Free energy of the hard-core lattice gas on a two-dimensional net with coordination 4, 5, 6 and 7

The infinite net has sites A, B, C and D in each cell (x,y). The bonds are A–A(0,1), A–B, A–D(−1,−1), A–D(−1,1), B–B(0,1), B–C, C–C(0,1), C–D, C–D(0,−1), C–D(0,1), D–D(0,1) and their translates, where a bare letter means cell 0. Each site holds n = 0 or 1 particles. The Boltzmann weight has a factor (1 − nᵢnⱼ) for each bond and (1/2)^nᵢ for each site. Z sums these weights on a box of N sites with free boundaries. Bound p = lim (ln Z)/N, which is −βf per site.

Bounds are rounded outwards (lower ones down, upper ones up). Gaps and percentages come from the printed numbers.

Label sublattices by y mod 2, and give the states 0, 1 independent probabilities (1, 0) on A₀, B₁, C and D₀; (2/3, 1/3) on A₁, B₀ and D₁, which breaks no exclusion. By Gibbs–Bogoliubov, p is at least any state's entropy plus its mean log weight, here 0.2387 + (1/8) ln(1/2), so p ≥ 0.1520.

Order the sites by y, then x, then letter, and write the weight as a product of one factor W per site, which depends on that site and on a few earlier ones, its shield. Summing over the last site turns its W into a number R(shield), and so on backwards, so each site multiplies Z by between min R and max R. Moving a positive factor from some sites in one W to their translates in another leaves p unchanged, and can make R more even. Each site is numbered 0, and its shield 1, 2, … is the first k of its list, but always includes those before the semicolon, with which it interacts.
A: A(0,−1), D(−1,−1); D(−1,0), C(−1,0), B(0,−1), D(0,−1), C(0,−1), A(1,−1), B(−1,0), D(−2,0)
B: A, B(0,−1); D(0,−1), C(0,−1), A(1,−1), D(−1,0), C(−1,0), B(1,−1), D(1,−1), C(1,−1)
C: B, D(0,−1), C(0,−1); A(1,−1), B(1,−1), D(−1,0), A, D(1,−1), C(1,−1), C(−1,0)
D: C, A(1,−1), D(0,−1), C(0,−1); B, B(1,−1), D(−1,0), A, D(1,−1), C(1,−1)
States that break an exclusion within the shield cannot occur, and are left out.

With nothing moved, only the sites that interact with site 0 matter.
A: W = (1 − n₀n₁)(1 − n₀n₂) · (1/2)^n₀, so R(00) = 1 + 1/2 = 3/2, R(01) = R(10) = R(11) = 1.
B: W = (1 − n₀n₁)(1 − n₀n₂) · (1/2)^n₀, so R(00) = 1 + 1/2 = 3/2, R(01) = R(10) = R(11) = 1.
C: With the exclusion already obeyed on 2–3, W = (1 − n₀n₁)(1 − n₀n₂)(1 − n₀n₃) · (1/2)^n₀, so R(000) = 1 + 1/2 = 3/2, and otherwise R = 1.
D: With the exclusion already obeyed on 1–3, 1–4 and 3–4, W = (1 − n₀n₁)(1 − n₀n₂)(1 − n₀n₃)(1 − n₀n₄) · (1/2)^n₀, so R(0000) = 1 + 1/2 = 3/2, and otherwise R = 1.
Hence 1 × 1 × 1 × 1 ≤ e^(4p) ≤ 3/2 × 3/2 × 3/2 × 3/2, and 0.000 ≤ p ≤ 0.406.

At k = 2, move factors from 1 of A to 0 of A; 2 of A to 0 of D; 1 of B to 0 of A; 2 of B to 0 of B; 1 of D to 0 of C; 4 of D to 0 of C and 1,2 of A to 2,3 of D.
A: W = (1 − n₀n₁)(1 − n₀n₂) · (1/2)^n₀ · (3/4)^(n₀ − n₁ + n₁n₂ − n₂) · (5/6)^n₀, so R(00) = 1 + 5/16 = 21/16, R(01) = R(10) = R(11) = 4/3.
B: W = (1 − n₀n₁)(1 − n₀n₂) · (1/2)^n₀ · (6/5)^(−n₀ + n₁ + n₂), so R(00) = 1 + 5/12 = 17/12, R(01) = R(10) = 6/5, R(11) = 36/25.
C: With the exclusion already obeyed on 2–3, W = (1 − n₀n₁)(1 − n₀n₂)(1 − n₀n₃) · (1/2)^n₀ · (3/4)^(2n₀), so R(000) = 1 + 9/32 = 41/32, and otherwise R = 1.
D: With the exclusion already obeyed on 1–3, 1–4 and 3–4, W = (1 − n₀n₁)(1 − n₀n₂)(1 − n₀n₃)(1 − n₀n₄) · (1/2)^n₀ · (3/4)^(n₀ − n₁ − n₂n₃ − n₄), so R(0000) = 1 + 3/8 = 11/8, R(0010) = R(0100) = 1, and otherwise R = 4/3.
Hence 21/16 × 6/5 × 1 × 1 ≤ e^(4p) ≤ 4/3 × 36/25 × 41/32 × 11/8, and 0.113 ≤ p ≤ 0.305.

Next, arbitrary moved factors are optimized for each side separately, the lower one by a local search. The upper bound is then the Markov entropy decomposition, which replaces the entropy per site by that of a site given its shield. Gaps are relative to Δ ≈ 0.245, the midpoint of the best bounds.
k | shield states | p ≥ | p ≤ | gap/Δ | time
2 | 22 | 0.234 | 0.277 | 18% | 0.1 s
3 | 27 | 0.237 | 0.269 | 13% | 0.1 s
4 | 37 | 0.239 | 0.256 | 6.9% | 0.1 s
5 | 63 | 0.2423 | 0.2471 | 2.0% | 0.1 s
6 | 119 | 0.2436 | 0.2463 | 1.1% | 0.2 s
7 | 185 | 0.24507 | 0.24595 | 0.36% | 0.2 s
8 | 322 | 0.24517 | 0.24574 | 0.23% | 0.3 s
9 | 556 | 0.24526 | 0.24560 | 0.14% | 0.6 s
10 | 832 | 0.245446 | 0.245547 | 0.041% | 1 s

The Bethe approximation, 0.2475, lies 0.80% of Δ above the best upper bound. At k = 9, the upper bound is 0.406 with nothing moved, 0.2763 with one-site factors, 0.24614 with pairs, 0.24561 with triples and 0.24560 with four-site factors, as with all factors.

The local distribution that attains the k = 10 upper bound has, uncertified, ⟨nᵢ⟩ = 0.149, against 0.125 in the product state. With the weight (1/2)^(nᵢ) changed to w^(nᵢ), w = 25/51 gives p ≤ 0.242604 and w = 51/100 gives p ≤ 0.248515. As p is convex in ln w, with slope ⟨nᵢ⟩, chords to p ≥ 0.245446 prove 0.143 ≤ ⟨nᵢ⟩ ≤ 0.155, averaged over sites. For the entropy s = p − ⟨nᵢ⟩ ln(1/2) that means 0.3445 ≤ s ≤ 0.3530, out of ln 2 = 0.693.